Three lower bounds compared for a linear-plus-cubic potential on the line

(a) A particle on the line has H = −d²/dx² + V with V = |x|³/4 − |x|/4 (ħ²/2m = 1). E₀ is its lowest energy among odd states. Bound E₀ by a solvable potential, by a factorization and by Temple's inequality.
(b) As in (a), with V = 4|x|³ − |x|/4.

Bounds are rounded outwards (lower ones down, upper ones up), and energy variances are rounded up. Gaps, percentages and ratios of misses come from the rounded numbers as printed.

(a) Writing ψ = xf(|x|) makes f a radial function in 3 dimensions, with ∇²f = f″ + 2f′/x and weight x². Below, x stands for |x|.

The harmonic potential V₀ = 4x²/9 has levels eₙ = (2/3)(4n + 3). Since
  V − V₀ + 27/50 = x³/4 − 4x²/9 − x/4 + 27/50 = (x − 7/5)²(x/4 + 9/40) + (11/360)(x − 9/5)² ≥ 0
min–max gives E₀ ≥ 2 − 27/50 = 73/50.

For real W(x), integrating ‖f′ + Wf‖² by parts gives H = A†A + U, with A = d/dx + W and U = V + div W − W², where div W = W′ + 2W/x (it is enough to treat f that vanish near x = 0). As A†A ≥ 0, E₀ ≥ inf U, and a number lies under U if the difference can be written with no negative term. With W = kx + b + a/x, U = x³/4 − k²x² − (2bk + 1/4)x − 2ak − b² + 3k + (2b − 2ab)/x + (a − a²)/x², and inf U is largest near a = 0.134, b = −0.337 and k = 0.873. For W = 17x/20 − 13/40 + 11/(80x),
  div W = 51/20 − 13/(20x) + 11/(80x²) and W² = 289x²/400 − 221x/400 + 543/1600 − 143/(1600x) + 121/(6400x²)
  U = x³/4 − 289x²/400 + 121x/400 + 3537/1600 − 897/(1600x) + 759/(6400x²)
  x²(U − 39/25) = x⁵/4 − 289x⁴/400 + 121x³/400 + 1041x²/1600 − 897x/1600 + 759/6400 = (x − 3/2)²[(x − 1/2)²(x/4 + 3/200) + (21/80)(x − 3/7)²] + (3/700)(x − 5/8)² ≥ 0
so E₀ ≥ 39/25 = 1.56.

Let E₁ be the next level in this sector. The harmonic potential V₀ = 9x²/16 has levels eₙ = (3/4)(4n + 3). Since
  V − V₀ + 5/6 = x³/4 − 9x²/16 − x/4 + 5/6 = (x − 5/3)²(x/4 + 7/30) + (3/80)(x − 20/9)² ≥ 0
min–max gives E₁ ≥ 21/4 − 5/6 = 53/12 > 13/3. If E₁ ≥ ρ, then (H − E₀)(H − ρ) ≥ 0, so a state of mean energy η < ρ and variance σ² gives Temple's bounds η − σ²/(ρ − η) ≤ E₀ ≤ η.

For f = (1 + 8x/3)φ with φ = e^(−2x), (H − 2)f = (2x⁴/3 + x³/4 − 2x²/3 − 65x/4 + 46/3 − 4/(3x))φ. Averaging over the normalized φ², ⟨xⁿ⁺¹⟩/⟨xⁿ⟩ = (n + 3)/4, so ⟨1/x²⟩ = 8, ⟨1/x⟩ = 2, ⟨x⟩ = 3/4, ⟨x²⟩ = 3/4, ⟨x³⟩ = 15/16, ⟨x⁴⟩ = 45/32, ⟨x⁵⟩ = 315/128, ⟨x⁶⟩ = 315/64, ⟨x⁷⟩ = 2835/256 and ⟨x⁸⟩ = 14175/512. Then
  ‖f‖² = ⟨64x²/9 + 16x/3 + 1⟩ = 16/3 + 4 + 1 = 31/3
  (f, (H − 2)f) = ⟨16x⁵/9 + 4x⁴/3 − 55x³/36 − 44x² + 887x/36 + 106/9 − 4/(3x)⟩ = 35/8 + 15/8 − 275/192 − 33 + 887/48 + 106/9 − 8/3 = −341/576
  ‖(H − 2)f‖² = ⟨4x⁸/9 + x⁷/3 − 119x⁶/144 − 22x⁵ + 919x⁴/72 + 248x³/9 + 34985x²/144 − 4469x/9 + 2506/9 − 368/(9x) + 16/(9x²)⟩ = 1575/128 + 945/256 − 4165/1024 − 3465/64 + 4595/256 + 155/6 + 34985/192 − 4469/12 + 2506/9 − 736/9 + 128/9 = 205115/9216
so η = 2 + (−341/576)/(31/3) = 373/192 and σ² = (205115/9216)/(31/3) − (11/192)² < 2.16. Thus E₀ ≥ 373/192 − 2.16/(13/3 − 373/192) = 84797/81600 > 1.03.

So 1.56 ≤ E₀ ≤ 1.95, a gap of 22% of the height above the bottom of the well (1.75). Numerically (uncertified) E₀ ≈ 1.658. On the same scale the lower bounds 1.46, 1.56 and 1.03 miss it by 11%, 5.6% and 36%, and the upper by 17%. Here the factorization comes 0.198/0.098 ≈ 2.0 times closer than the solvable potential.

(b) The harmonic potential V₀ = 49x²/9 has levels eₙ = (7/3)(4n + 3). Since
  V − V₀ + 7/4 = 4x³ − 49x²/9 − x/4 + 7/4 = 4x(x − 11/12)² + (17/9)(x − 65/68)² + 59/2448 ≥ 0
min–max gives E₀ ≥ 7 − 7/4 = 21/4.

With W = kx + b + a/x, U = 4x³ − k²x² − (2bk + 1/4)x − 2ak − b² + 3k + (2b − 2ab)/x + (a − a²)/x², and inf U is largest near a = 0.105, b = −0.460 and k = 2.66. For W = 8x/3 − 1/2 + 1/(8x),
  div W = 8 − 1/x + 1/(8x²) and W² = 64x²/9 − 8x/3 + 11/12 − 1/(8x) + 1/(64x²)
  U = 4x³ − 64x²/9 + 29x/12 + 85/12 − 7/(8x) + 7/(64x²)
  x²(U − 277/50) = 4x⁵ − 64x⁴/9 + 29x³/12 + 463x²/300 − 7x/8 + 7/64 = (x − 1/4)²[(x − 7/8)²(4x + 481/288) + (7/32)(x − 29/24)²] + (2023/28800)(x − 25/68)² ≥ 0
so E₀ ≥ 277/50 = 5.54.

The harmonic potential V₀ = 25x²/4 has levels eₙ = (5/2)(4n + 3). Since
  V − V₀ + 21/8 = 4x³ − 25x²/4 − x/4 + 21/8 = (x − 1)²(4x + 5/8) + (9/8)(x − 4/3)² ≥ 0
min–max gives E₁ ≥ 35/2 − 21/8 = 119/8.

For f = (1 + 3x)φ with φ = e^(−3x), (H − 6)f = (12x⁴ + 4x³ − 3x²/4 − 181x/4 + 21)φ. Averaging over the normalized φ², ⟨xⁿ⁺¹⟩/⟨xⁿ⟩ = (n + 3)/6, so ⟨x⟩ = 1/2, ⟨x²⟩ = 1/3, ⟨x³⟩ = 5/18, ⟨x⁴⟩ = 5/18, ⟨x⁵⟩ = 35/108, ⟨x⁶⟩ = 35/81, ⟨x⁷⟩ = 35/54 and ⟨x⁸⟩ = 175/162. Then
  ‖f‖² = ⟨9x² + 6x + 1⟩ = 3 + 3 + 1 = 7
  (f, (H − 6)f) = ⟨36x⁵ + 24x⁴ + 7x³/4 − 273x²/2 + 71x/4 + 21⟩ = 35/3 + 20/3 + 35/72 − 91/2 + 71/8 + 21 = 115/36
  ‖(H − 6)f‖² = ⟨144x⁸ + 96x⁷ − 2x⁶ − 1092x⁵ + 2281x⁴/16 + 1887x³/8 + 32257x²/16 − 3801x/2 + 441⟩ = 1400/9 + 560/9 − 70/81 − 3185/9 + 11405/288 + 3145/48 + 32257/48 − 3801/4 + 441 = 339337/2592
so η = 6 + (115/36)/7 = 1627/252 and σ² = (339337/2592)/7 − (115/252)² < 18.5. Thus E₀ ≥ 1627/252 − 18.5/(119/8 − 1627/252) > 4.25.

So 5.54 ≤ E₀ ≤ 6.46, a gap of 16% of the height above the bottom of the well (5.85). Numerically (uncertified) E₀ ≈ 5.824. On the same scale the lower bounds 5.25, 5.54 and 4.25 miss it by 9.8%, 4.9% and 27%, and the upper by 11%. Here the factorization comes 0.574/0.284 ≈ 2.0 times closer than the solvable potential.